Ground-state phase diagram of the Ising model on the strained honeycomb lattice

The infinite strained honeycomb lattice has sites (0,0), (0,2), repeated with periods (1,3) and (−1,3), with metric R² = 4x² + y². Each site has a spin σ = ±1, and H = Σ J σᵢσⱼ, counting each pair once, with couplings labelled by symmetry class.

class | R² | example | pairs per site
1 | 4 | (0,0) to (0,2) | 1/2
2 | 5 | (1,−1) to (0,0) | 1
4 | 16 | (0,0) to (2,0) | 1
6 | 29 | (0,0) to (1,5) | 1

Bound the ground-state energy per site, E₀, for all real J₁, J₂, J₄ and J₆.

With spatial averages C = ⟨σᵢσⱼ⟩, the energy per site is E = (1/2)J₁C₁ + J₂C₂ + J₄C₄ + J₆C₆. An inequality that holds in every state of a small cluster can be averaged over all the cluster's symmetry images. That makes it a linear constraint on these moments in any configuration, periodic or not. Below, a, b, c, … are the values on a cluster's sites, in order, and brackets give the classes of their pairs.

On the triangle a (1,−1), b (0,0), c (2,0) [ab, ac in class 2; bc in 4], ⟨(b+c−a)²⟩ = 3 − 4C₂ + 2C₄ ≥ 1, as the sum is odd, so L₁ = 1 − 2C₂ + C₄ ≥ 0.
On the triangle a (0,0), b (2,0), c (1,5) [ab in 4; ac, bc in 6], (a+b−c)² ≥ 1 gives L₂ = 1 + C₄ − 2C₆ ≥ 0.
On the sites of L₂, (a+b+c)² ≥ 1 gives L₃ = 1 + C₄ + 2C₆ ≥ 0.
On the sites of L₁, (a+b+c)² ≥ 1 gives L₄ = 1 + 2C₂ + C₄ ≥ 0.
On the parallelogram a (1,−3), b (1,−1), c (0,0), d (0,2) [ab, cd in 1; bc in 2; da in 6], one of a = b, b = c, c = d, d ≠ a must fail. Their failure rates obey 2(1 − C₁)/2 + (1 − C₂)/2 + (1 + C₆)/2 ≥ 1, or L₅ = 2 − 2C₁ − C₂ + C₆ ≥ 0.
On the parallelogram a (1,−1), b (1,−3), c (0,2), d (0,0) [ab, cd in 1; da in 2; bc in 6], one of a = b, b = c, c = d, d ≠ a must fail. Their failure rates obey 2(1 − C₁)/2 + (1 − C₆)/2 + (1 + C₂)/2 ≥ 1, or L₆ = 2 − 2C₁ + C₂ − C₆ ≥ 0.
On the parallelogram a (1,−1), b (0,0), c (0,2), d (1,−3) [bc, da in 1; ab in 2; cd in 6], one of a = b, b ≠ c, c ≠ d, d ≠ a must fail. Their failure rates obey (1 − C₂)/2 + 2(1 + C₁)/2 + (1 + C₆)/2 ≥ 1, or L₇ = 2 + 2C₁ − C₂ + C₆ ≥ 0.
On the parallelogram a (1,−3), b (0,2), c (0,0), d (1,−1) [bc, da in 1; cd in 2; ab in 6], one of a = b, b ≠ c, c ≠ d, d ≠ a must fail. Their failure rates obey (1 − C₆)/2 + 2(1 + C₁)/2 + (1 + C₂)/2 ≥ 1, or L₈ = 2 + 2C₁ + C₂ − C₆ ≥ 0.

These, with the obvious 1 − C₄ ≥ 0, enclose a polytope with 8 vertices. As E is linear, its least value at a vertex bounds E₀ from below.

vertex | k with Lₖ = 0 | C₁ | C₂ | C₄ | C₆ | E
I | 1, 2, 5, 6 | 1 | 1 | 1 | 1 | (J₁ + 2J₂ + 2J₄ + 2J₆)/2
II | 3, 4, 7, 8 | −1 | −1 | 1 | −1 | (2J₄ − J₁ − 2J₂ − 2J₆)/2
III | 1, 2, 3, 4, 5, 6 | 1 | 0 | −1 | 0 | (J₁ − 2J₄)/2
IV | 3, 4, 5, 6 | 1 | −1 | 1 | −1 | (J₁ − 2J₂ + 2J₄ − 2J₆)/2
V | 1, 2, 7, 8 | −1 | 1 | 1 | 1 | (2J₂ + 2J₄ + 2J₆ − J₁)/2
VI | 1, 2, 3, 4, 7, 8 | −1 | 0 | −1 | 0 | (−J₁ − 2J₄)/2
VII | 1, 3, 5, 7 | 0 | 1 | 1 | −1 | J₂ + J₄ − J₆
VIII | 2, 4, 6, 8 | 0 | −1 | 1 | 1 | J₄ + J₆ − J₂

Periodic structures realize these:
I: σ = +1 everywhere.
II: σ = −1 only where y ≡ 2 mod 3 (2-site cell).
III: σ = −1 only where 3x − y ≡ 0, 10 mod 12 (4-site cell).
IV: σ = −1 only where x ≡ 0 mod 2 (4-site cell).
V: σ = −1 only where y ≡ 0, 5 mod 6 (4-site cell).
VI: σ = −1 only where x + y ≡ 0 mod 4 (4-site cell).
VII: σ = −1 only where y ≡ 0, 2, 3, 11 mod 12 (8-site cell).
VIII: σ = −1 only where y ≡ 0, 2, 5, 9 mod 12 (8-site cell).

As all 8 are realized, the bound is always exact. A realized vertex is a ground state wherever no adjacent vertex (in brackets) is lower, for example:
VI: 2J₄ ≥ J₂ + J₆ (II), J₁ ≥ 0 (III), J₂ + 2J₄ + J₆ ≥ 0 (V), J₁ + 2J₂ + 4J₄ ≥ 2J₆ (VII), J₁ + 4J₄ + 2J₆ ≥ 2J₂ (VIII).
VII: J₁ + 4J₆ ≥ 0 (I), J₁ + 4J₂ ≤ 0 (II), J₁ + 2J₆ ≥ 2J₂ + 4J₄ (III), J₁ ≥ 4J₂ (IV), 4J₆ ≥ J₁ (V), 2J₆ ≥ J₁ + 2J₂ + 4J₄ (VI).
VIII: J₁ + 4J₂ ≥ 0 (I), J₁ + 4J₆ ≤ 0 (II), J₁ + 2J₂ ≥ 4J₄ + 2J₆ (III), J₁ ≥ 4J₆ (IV), 4J₂ ≥ J₁ (V), 2J₂ ≥ J₁ + 4J₄ + 2J₆ (VI).

The last table starts from the box in which each moment has its own range, and admits the Lₖ by cluster size. It counts the region's vertices and those that a structure realizes. The searches whose results were kept took 0.3 s.

inequalities | vertices | realized | relative volume
none | 16 | 4 | 4.00
up to 3 sites | 10 | 6 | 1.33
up to 4 sites | 8 | 8 | 1.00